Is the CCSD density matrix that of any state? Tetrafluorohydrazine (N₂F₄) with N1–F2 at 2 Å, (6e, 6o)

The model geometry is C2, with these bond lengths in Å: N1–F1, N2–F3 1.42; N1–F2, N2–F4 1.36; N1–N2 1.30. Angles: F1–N1–N2 118°, F2–N1–N2 110°. Dihedrals: F1–N1–N2–F3 −41°, F2–N1–N2–F3 77°. From there N1–F2 is set to 2 Å, the pieces moving rigidly. H is the Coulomb Hamiltonian of 6 electrons in the 6 natural orbitals of a singlet CASSCF/6-31G solution, with 22 inner orbitals kept full. This finite model is defined by its integrals in double precision, and its lower bounds say nothing about the continuum.

Orbitals (main atomic weights):
1: σ(N1–F1, N2–F3); F3 2p 34%, N2 2p 23%, F1 2p 22%
2: σ(N1–F1, N2–F3); F1 2p 38%, F3 2p 27%, N1 2p 21%
3: σ(N1–F2); F2 2p 54%, N1 2p 41%
4: σ*(N1–F2); F2 2p 45%, N1 2p 45%
5: σ*(N1–F1, N2–F3); N1 2p 24%, F1 2p 20%, F3 2p 18%
6: mixed; N2 2p 28%, N1 2p 27%, F3 2p 17%

The determinant Φ with occupations |222000⟩ lies at −505.9759 hartree. E is H's lowest singlet eigenvalue, in millihartree (mEh) from there, and −E will be called the correlation energy. Which positivity conditions do the CCSD moments break, and does that take the CCSD energy below E?

Energy bounds are rounded outwards (lower ones down, upper ones up), and the Hartree–Fock, MP2, CCSD and CCSD(T) energies towards E. The bounds' gaps, and the percentages that follow, come from the printed numbers.

⟨H⟩ is linear in the one- and two-electron density matrices (the moments), so its minimum under conditions that every state obeys is a lower bound, here certified in interval arithmetic. The minimizing moments are called the optimum. With annihilators a, occupations n = a†a and their total N, ⟨B†B⟩ ≥ 0 for any linear combination B of monomials aa (D), a†a† (Q) or a†a (G). For aaa (T1) or a†aa (T2), the three-electron terms cancel in ⟨B†B + BB†⟩ ≥ 0. The moments are spin-invariant, and obey the sum rules ⟨X(N − 6)⟩ = ⟨XS_z⟩ = 0 for X = 1 or a†a.

Full CI (175 singlet functions) gives a state Ψ with the leading weights |222000⟩ 0.742, |220200⟩ 0.195, |112011⟩ 0.021, |202020⟩ 0.0080, |022020⟩ 0.0057, |202002⟩ 0.0056. Ψ proves E ≤ −224.470 and is numerically exact, so a lower bound's gap to that is its own slack. MP2, CCSD (iterated from the CISD amplitudes) and CCSD(T) are floating-point values for the same H, on the restricted Hartree–Fock solution that Φ relaxes to. Its HOMO–LUMO gap is 0.47 hartree. In mEh from Φ, it lies at −1.878, MP2 at −135.048, CCSD at −223.085 and CCSD(T) at −224.610.

The CCSD moments are symmetrized matrix elements between its left (Λ) and right states. They obey the sum rules and give its energy, but since the two states differ, squares need not be positive. Like the optima, they are uncertified. In this selection, n with no arrow counts both spins, and S is an orbital's spin.
rounded mean of | Ψ | CCSD | DQG+T1+T2 | DQG
n₁ | 1.943 | 1.943 | 1.943 | 1.941
n₂ | 1.931 | 1.933 | 1.931 | 1.926
n₃ | 1.582 | 1.585 | 1.582 | 1.581
n₄ | 0.420 | 0.416 | 0.419 | 0.421
n₅ | 0.068 | 0.067 | 0.068 | 0.071
n₆ | 0.057 | 0.056 | 0.057 | 0.059
a†₄↑a†₄↓a₃↓a₃↑ | −0.404 | −0.403 | −0.403 | −0.404
a†₅↑a†₅↓a₂↓a₂↑ | −0.099 | −0.099 | −0.099 | −0.111
a†₅↑a†₅↓a₁↓a₁↑ | −0.085 | −0.085 | −0.085 | −0.093
S₅·S₆ | −0.021 | −0.021 | −0.021 | −0.015
S₁·S₂ | −0.021 | −0.021 | −0.021 | −0.016

An eigenvalue is the least value of a condition's mean square over B with coefficients of norm 1. For the CCSD moments:
condition | eigenvalue | its operator B
D | −0.00086 | 0.44 a₅↓a₄↑ − 0.44 a₅↑a₄↓ + 0.33 a₅↓a₅↑ + 0.31 a₄↓a₄↑ − 0.28 a₆↓a₄↑ + …
Q | −0.00047 | 0.39 a†₁↑a†₃↓ − 0.39 a†₁↓a†₃↑ − 0.39 a†₂↑a†₃↓ + 0.39 a†₂↓a†₃↑ − 0.33 a†₃↑a†₃↓ + …
G | −0.0013 | 0.38 a†₃↑a₄↑ + 0.38 a†₃↓a₄↓ − 0.32 a†₂↑a₆↑ − 0.32 a†₂↓a₆↓ − 0.30 a†₁↑a₅↑ + …
T1 | −0.00013 | 0.38 a₅↑a₄↓a₂↑ + 0.31 a₆↑a₄↓a₁↑ − 0.26 a₅↑a₄↓a₁↑ − 0.25 a₆↑a₄↓a₂↑ − 0.21 a₅↓a₄↑a₂↑ + …
T2 | −0.0051 | 0.53 a†₃↓a₄↓a₄↑ − 0.48 n₄↓a₃↑ − 0.48 n₄↑a₃↑ + 0.34 n₃↓a₃↑ − 0.16 n₅↓a₃↑ + …

CCSD violates D, for example on orbitals 3 [σ(N1–F2)], 4 [σ*(N1–F2)] and 5 [σ*(N1–F1, N2–F3)]. Take B₁ = a₃↓a₃↑, B₂ = a₄↓a₄↑ and B₃ = a₅↓a₄↑.
rounded mean of | Ψ | CCSD
B₁†B₁ = n₃↑n₃↓ | 0.78973 | 0.79171
B₂†B₂ = n₄↑n₄↓ | 0.20758 | 0.20601
B₃†B₃ = n₄↑n₅↓ | 0.00807 | 0.00107
B₁†B₂ = a†₃↑a†₃↓a₄↓a₄↑ | −0.40374 | −0.40331
B₁†B₃ = a†₃↑a†₃↓a₅↓a₄↑ | −0.01077 | −0.01258
B₂†B₃ = n₄↑a†₄↓a₅↓ | 0.00411 | 0.00553
For B = 8B₁ + 15B₂ + 13B₃, the last column gives ⟨B†B⟩ = 64×0.79171 + 225×0.20601 + 169×0.00107 − 240×0.40331 − 208×0.01258 + 390×0.00553 = −0.05182, against 1.07719 in Ψ.

CCSD violates Q, for example on orbitals 1 [σ(N1–F1, N2–F3)], 3 [σ(N1–F2)] and 4 [σ*(N1–F2)]. Take B₁ = a†₄↑a†₄↓, B₂ = a†₃↑a†₃↓ and B₃ = a†₁↑a†₃↓.
rounded mean of | Ψ | CCSD
B₁†B₁ = (1−n₄↑)(1−n₄↓) = 1 − n₄↑ − n₄↓ + n₄↑n₄↓ | 0.78805 | 0.79007
B₂†B₂ = (1−n₃↑)(1−n₃↓) = 1 − n₃↑ − n₃↓ + n₃↑n₃↓ | 0.20766 | 0.20622
B₃†B₃ = (1−n₁↑)(1−n₃↓) = 1 − n₁↑ − n₃↓ + n₁↑n₃↓ | 0.00635 | 0.00045
B₁†B₂ = a₄↓a₄↑a†₃↑a†₃↓ = a†₃↑a†₃↓a₄↓a₄↑ | −0.40374 | −0.40331
B₁†B₃ = a₄↓a₄↑a†₁↑a†₃↓ = a†₁↑a†₃↓a₄↓a₄↑ | 0.00424 | 0.00719
B₂†B₃ = −(1 − n₃↓)a†₁↑a₃↑ | −0.00128 | −0.00312
For B = 8B₁ + 15B₂ − 15B₃, the last column gives ⟨B†B⟩ = 64×0.79007 + 225×0.20622 + 225×0.00045 − 240×0.40331 − 240×0.00719 + 450×0.00312 = −0.05077, against 1.24825 in Ψ.

CCSD violates T2, for example on orbitals 3 [σ(N1–F2)], 4 [σ*(N1–F2)] and 5 [σ*(N1–F1, N2–F3)]. Take B₁ = a†₃↓a₄↓a₄↑, B₂ = n₃↓a₃↑, B₃ = n₄↑a₃↑ and B₄ = n₅↑a₃↑, with {B₁†, B₄} = 0 (braces are anticommutators).
rounded mean of | Ψ | CCSD
{B₁†, B₁} = (1−n₃↓)n₄↑n₄↓ + n₃↓(1−n₄↑)(1−n₄↓) = n₃↓ − n₃↓n₄↑ − n₃↓n₄↓ + n₄↑n₄↓ | 0.99507 | 0.99575
{B₂†, B₂} = n₃↑n₃↓ + (1−n₃↑)n₃↓ | 0.79103 | 0.79274
{B₃†, B₃} = n₃↑n₄↑ + (1−n₃↑)n₄↑ | 0.20977 | 0.20797
{B₄†, B₄} = n₃↑n₅↑ + (1−n₃↑)n₅↑ | 0.03390 | 0.03339
{B₁†, B₂} = a†₄↑a†₄↓a₃↓a†₃↓a₃↓a₃↑ = a†₄↑a†₄↓a₃↓a₃↑ | −0.40374 | −0.40331
{B₁†, B₃} = a†₄↑a₄↑a₃↑a†₄↑a†₄↓a₃↓ = −a†₄↑a†₄↓a₃↓a₃↑ | 0.40374 | 0.40331
{B₂†, B₃} = n₃↑n₃↓n₄↑ + (1−n₃↑)n₃↓n₄↑ = n₃↓n₄↑ | 0.00183 | 0.00150
{B₂†, B₄} = n₃↑n₃↓n₅↑ + (1−n₃↑)n₃↓n₅↑ = n₃↓n₅↑ | 0.02644 | 0.03295
{B₃†, B₄} = n₃↑n₄↑n₅↑ + (1−n₃↑)n₄↑n₅↑ = n₄↑n₅↑ | 0.00700 | −0.00001
For B = 9B₁ + 5B₂ − 17B₃ − 5B₄, the last column gives ⟨B†B + BB†⟩ = 81×0.99575 + 25×0.79274 + 289×0.20797 + 25×0.03339 − 90×0.40331 − 306×0.40331 − 170×0.00150 − 50×0.03295 − 170×0.00001 = −0.20263, against 1.52331 in Ψ.

The lower bounds L are:
conditions | L | gap over −E | seconds
DQ | −395.191 | 76% | 0.08
DQG | −228.286 | 1.7% | 0.2
DQG+T1 | −225.457 | 0.44% | 0.2
DQG+T1+T2 | −224.552 | 0.037% | 2.0
Each comes with an identity ⟨H⟩ − L = a sum of squares, which holds for any moments that obey the sum rules. Split by condition, the certificates found give, in mEh:
certificate | moments | D | Q | G | T1 | T2 | rounding | ⟨H⟩ − L
DQ | Ψ | 104.056 | 66.663 | – | – | – | 0.002 | 170.721
DQ | CCSD | 104.332 | 67.773 | – | – | – | 0.001 | 172.106
DQG | Ψ | 0.639 | 0.279 | 2.895 | – | – | 0.003 | 3.816
DQG | CCSD | 0.416 | 0.282 | 4.503 | – | – | 0.000 | 5.201
DQG+T1 | Ψ | 0.054 | 0.080 | 0.501 | 0.350 | – | 0.002 | 0.987
DQG+T1 | CCSD | 0.086 | 0.198 | 1.350 | 0.737 | – | 0.001 | 2.372
DQG+T1+T2 | Ψ | 0.001 | 0.002 | 0.024 | 0.003 | 0.051 | 0.001 | 0.082
DQG+T1+T2 | CCSD | 0.045 | 0.113 | 0.184 | 0.040 | 1.085 | 0.000 | 1.467

CCSD is at least 1.385 mEh above E (about 0.62% of −E), although no state has its moments. Only DQG+T1+T2 shows that CCSD(T) is below E, and puts it at least 0.058 mEh below (about 0.026% of −E). MP2 is at least 89.422 mEh above E (about 40% of −E).